Sobolev-type inequalities for a quadratic-plus-quartic potential in three dimensions

(a) A particle in three dimensions has H = −∇² + V with V = r⁴/2 + 4r² (ħ²/2m = 1). E₀ is its lowest energy. Bound E₀ from below by integrals over the classically allowed region.
(b) As in (a), with V = 9r⁴ + 4r².

Bounds are rounded outwards (lower ones down, upper ones up), and integrals are rounded up. Gaps and percentages come from the rounded numbers as printed.

(a) The ground state has no node, so work among radial states. Here ∇²ψ = ψ″ + 2ψ′/r, with weight r².

On the line, a well −v binds with energy at most κ², where κ^(2p − 1) = Cₚ∫vᵖ, C₁ = 1/2, C₂ = 3/16 and C₃ = 5/36 (Keller's sharp form of Sobolev's inequality). In the variable ln r, H ≥ μ says that the well r²(μ − V) binds with κ ≤ 1/2. V increases, so for μ = V(R) it is enough that Cₚ∫r^(2p − 1)(μ − V)ᵖ dr over (0, R) is at most (1/2)^(2p − 1).

With r = Rs, μ − V = a(1 − s⁴) + b(1 − s²), where a = R⁴/2 and b = 4R². Let Iₚ = ∫r^(2p − 1)(μ − V)ᵖ over (0, R).

I₁ = R²(a/3 + b/4) = R⁶/6 + R⁴. At R = 0.95, with each term rounded up, that is at most 0.1226 + 0.8146 = 0.9372, within the allowed 1, so E₀ ≥ (1/2)·0.95⁴ + 4·0.95² > 4.017.

I₂ = R⁴(a²/12 + 7ab/60 + b²/24) = R¹²/48 + 7R¹⁰/30 + 2R⁸/3. At R = 0.95, with each term rounded up, that is at most 0.0113 + 0.1398 + 0.4423 = 0.5934, within the allowed 2/3, so E₀ ≥ (1/2)·0.95⁴ + 4·0.95² > 4.017.

I₃ = R⁶(8a³/315 + 29a²b/560 + ab²/28 + b³/120) = R¹⁸/315 + 29R¹⁶/560 + 2R¹⁴/7 + 8R¹²/15. At R = 0.89, with each term rounded up, that is at most 0.0004 + 0.0081 + 0.0559 + 0.1318 = 0.1962, within the allowed 9/40, so E₀ ≥ (1/2)·0.89⁴ + 4·0.89² > 3.482.

Upper bound. The mean energy of any trial state is at least E₀. The state ψ = e^(−ar²/2) has ⟨rⁿ⁺²⟩/⟨rⁿ⟩ = (n + 3)/(2a), and kinetic energy 3a/2. So ⟨H⟩ = 3a/2 + 15/(8a²) + 6/a, which has a minimum near a = 2.26, and a = 7/3 gives E₀ ≤ 7/2 + 135/392 + 18/7 = 2515/392 < 6.416.

So 4.017 ≤ E₀ ≤ 6.416, a gap of 37% of the zero-point energy. Numerically (uncertified) E₀ ≈ 6.4084. On the same scale the lower bounds 4.017, 4.017 and 3.482 miss it by 37%, 37% and 46%, and the upper by 0.12%.

(b) With r = Rs, μ − V = a(1 − s⁴) + b(1 − s²), where a = 9R⁴ and b = 4R².

I₁ = R²(a/3 + b/4) = 3R⁶ + R⁴. At R = 0.75, with each term rounded up, that is at most 0.534 + 0.3165 = 0.8505, within the allowed 1, so E₀ ≥ 9·0.75⁴ + 4·0.75² = 1305/256 > 5.09.

I₂ = R⁴(a²/12 + 7ab/60 + b²/24) = 27R¹²/4 + 21R¹⁰/5 + 2R⁸/3. At R = 0.75, with each term rounded up, that is at most 0.2139 + 0.2366 + 0.0668 = 0.5173, within the allowed 2/3, so E₀ ≥ 9·0.75⁴ + 4·0.75² = 1305/256 > 5.09.

I₃ = R⁶(8a³/315 + 29a²b/560 + ab²/28 + b³/120) = 648R¹⁸/35 + 2349R¹⁶/140 + 36R¹⁴/7 + 8R¹²/15. At R = 0.7, with each term rounded up, that is at most 0.0302 + 0.0558 + 0.0349 + 0.0074 = 0.1283, within the allowed 9/40, so E₀ ≥ 9·0.7⁴ + 4·0.7² = 41209/10000 > 4.12.

Upper bound. The state ψ = e^(−ar²/2) has ⟨rⁿ⁺²⟩/⟨rⁿ⟩ = (n + 3)/(2a), and kinetic energy 3a/2. So ⟨H⟩ = 3a/2 + 135/(4a²) + 6/a, which has a minimum near a = 3.93, and a = 4 gives E₀ ≤ 6 + 135/64 + 3/2 = 615/64 < 9.61.

So 5.09 ≤ E₀ ≤ 9.61, a gap of 47% of the zero-point energy. Numerically (uncertified) E₀ ≈ 9.544. On the same scale the lower bounds 5.09, 5.09 and 4.12 miss it by 47%, 47% and 57%, and the upper by 0.69%.